A two-dimensional donor in a disc with a magnetic field and a flux line: hypervirial bounds

In effective atomic units, H = ½(−i∇ + A)² − 1/r acts in the 2D continuum region r < 1, with ψ = 0 at r = 1. The vector potential A_φ = 4r + 0.5/r describes a uniform field B = 8 and a line of 0.5 flux quanta at the centre. States go as e^(imφ). The wave function is regular at r = 0. Use moments of the density to locate E, the second level with m = 0, and its force on the wall at r = R = 1, meaning −∂E/∂R at fixed potential. Levels are counted within that sector.

Bounds, including intermediate ones, are rounded outwards (lower ones down, upper ones up). Gaps come from the printed numbers.

Here ½(m/r + A_φ)² = 0.125/r² + 2 + 8r², so the kinetic energy has angular momentum 1/2. With r = x and e = 2E, u = √r × (radial function) obeys −u″ + Qu = eu, where Q = −2/x + 4 + 16x². Let ∫u² dx = 1 and w = u′(1)². For g(0) = 0, the commutator with g∂ + ∂g gives ⟨Dg⟩ = g(1)w, where Dg = ½g‴ + 2(e − Q)g′ − Q′g. So
  g = x: w = 2e + 2⟨1/x⟩ − 8 − 64⟨x²⟩
  g = x²: w = 4e⟨x⟩ + 6 − 16⟨x⟩ − 96⟨x³⟩
  g = x³: w = 6e⟨x²⟩ + 3 + 10⟨x⟩ − 24⟨x²⟩ − 128⟨x⁴⟩
  g = x⁴: w = 8e⟨x³⟩ + 12⟨x⟩ + 14⟨x²⟩ − 32⟨x³⟩ − 160⟨x⁵⟩
  g = x⁵: w = 10e⟨x⁴⟩ + 30⟨x²⟩ + 18⟨x³⟩ − 40⟨x⁴⟩ − 192⟨x⁶⟩
  g = x⁶: w = 12e⟨x⁵⟩ + 60⟨x³⟩ + 22⟨x⁴⟩ − 48⟨x⁵⟩ − 224⟨x⁷⟩
  g = x⁷: w = 14e⟨x⁶⟩ + 105⟨x⁴⟩ + 26⟨x⁵⟩ − 56⟨x⁶⟩ − 256⟨x⁸⟩
  g = x⁸: w = 16e⟨x⁷⟩ + 168⟨x⁵⟩ + 30⟨x⁶⟩ − 64⟨x⁷⟩ − 288⟨x⁹⟩
If Dg > 0 inside and g(1) ≤ 0, the two sides have opposite signs, so no level has that e. Dg is linear in e, so checking two energies excludes all between. The windows below are placed knowing the levels, from local-energy bounds.

g = −6x² + 31x³ − 55x⁴ + 41x⁵ − 11x⁶ has g(1) = 0 and
  x·Dg = e(−24x² + 186x³ − 440x⁴ + 410x⁵ − 132x⁶) + 57x − 254x² − 284x³ + 2414x⁴ − 5850x⁵ + 9328x⁶ − 7872x⁷ + 2464x⁸.
At e = 21 that is 57x − 758x² + 3622x³ − 6826x⁴ + 2760x⁵ + 6556x⁶ − 7872x⁷ + 2464x⁸, which stays above 0.45x on 0 < x < 1, coming closest near x = 0.65.
At e = 24 that is 57x − 830x² + 4180x³ − 8146x⁴ + 3990x⁵ + 6160x⁶ − 7872x⁷ + 2464x⁸, which stays above 0.16x on 0 < x < 1, coming closest near x = 0.69.
This excludes 21 ≤ e ≤ 24.

g = 2x − 24x² − 67x³ + 887x⁴ − 2493x⁵ + 3139x⁶ − 1885x⁷ + 441x⁸ has g(1) = 0 and
  x·Dg = e(4x − 96x² − 402x³ + 7096x⁴ − 24930x⁵ + 37668x⁶ − 26390x⁷ + 7056x⁸) + 4 − 361x + 10358x² − 60892x³ + 117386x⁴ − 20571x⁵ − 267514x⁶ + 597446x⁷ − 731360x⁸ + 482560x⁹ − 127008x¹⁰.
At e = 27 that is 4 − 253x + 7766x² − 71746x³ + 308978x⁴ − 693681x⁵ + 749522x⁶ − 115084x⁷ − 540848x⁸ + 482560x⁹ − 127008x¹⁰, which stays above 0.33 on 0 < x < 1, coming closest near x = 0.38.
At e = 36 that is 4 − 217x + 6902x² − 75364x³ + 372842x⁴ − 918051x⁵ + 1088534x⁶ − 352594x⁷ − 477344x⁸ + 482560x⁹ − 127008x¹⁰, which stays above 0.59 on 0 < x < 1, coming closest near x = 0.21.
This excludes 27 ≤ e ≤ 36.

Local-energy bounds show that the second level is the only one between e = 36 and 67, with the next Δ ≈ 48.7 higher. For each degree of g, linear programs extend chains of excluded windows inwards from those two values until the steps become small, each aimed part of the way to the known level and checked exactly. On what is left, any g with g(1) = 1 puts w between the extremes of Dg.
degree | new windows | e ≥ | e ≤ | gap/Δ | w ≥ | w ≤ | seconds
4 | 0 | 36 | 67 | 0.64 | – | – | 0.06
6 | 0 | 36 | 67 | 0.64 | – | – | 0.08
8 | 3 | 37 | 67 | 0.62 | – | – | 0.2
10 | 3 | 41 | 67 | 0.53 | – | – | 0.2
12 | 16 | 42.2 | 44.6 | 0.049 | 61.6 | 67.3 | 0.7
14 | 11 | 42.3 | 43.7 | 0.029 | 61.7 | 65.0 | 0.6
16 | 13 | 42.36 | 43.11 | 0.015 | 61.8 | 63.7 | 0.8
The best of these give 21.18 ≤ E ≤ 21.56, and the force w/(2R³) = w/2 lies between 30.90 and 31.85.

The eigenfunction has e ≈ 42.41, ⟨1/x⟩ ≈ 3.177, ⟨x⟩ ≈ 0.5122 and ⟨x²⟩ ≈ 0.3319 (uncertified), so the first relation reads w ≈ 84.82 + 6.35 − 8.00 − 21.24 ≈ 61.9.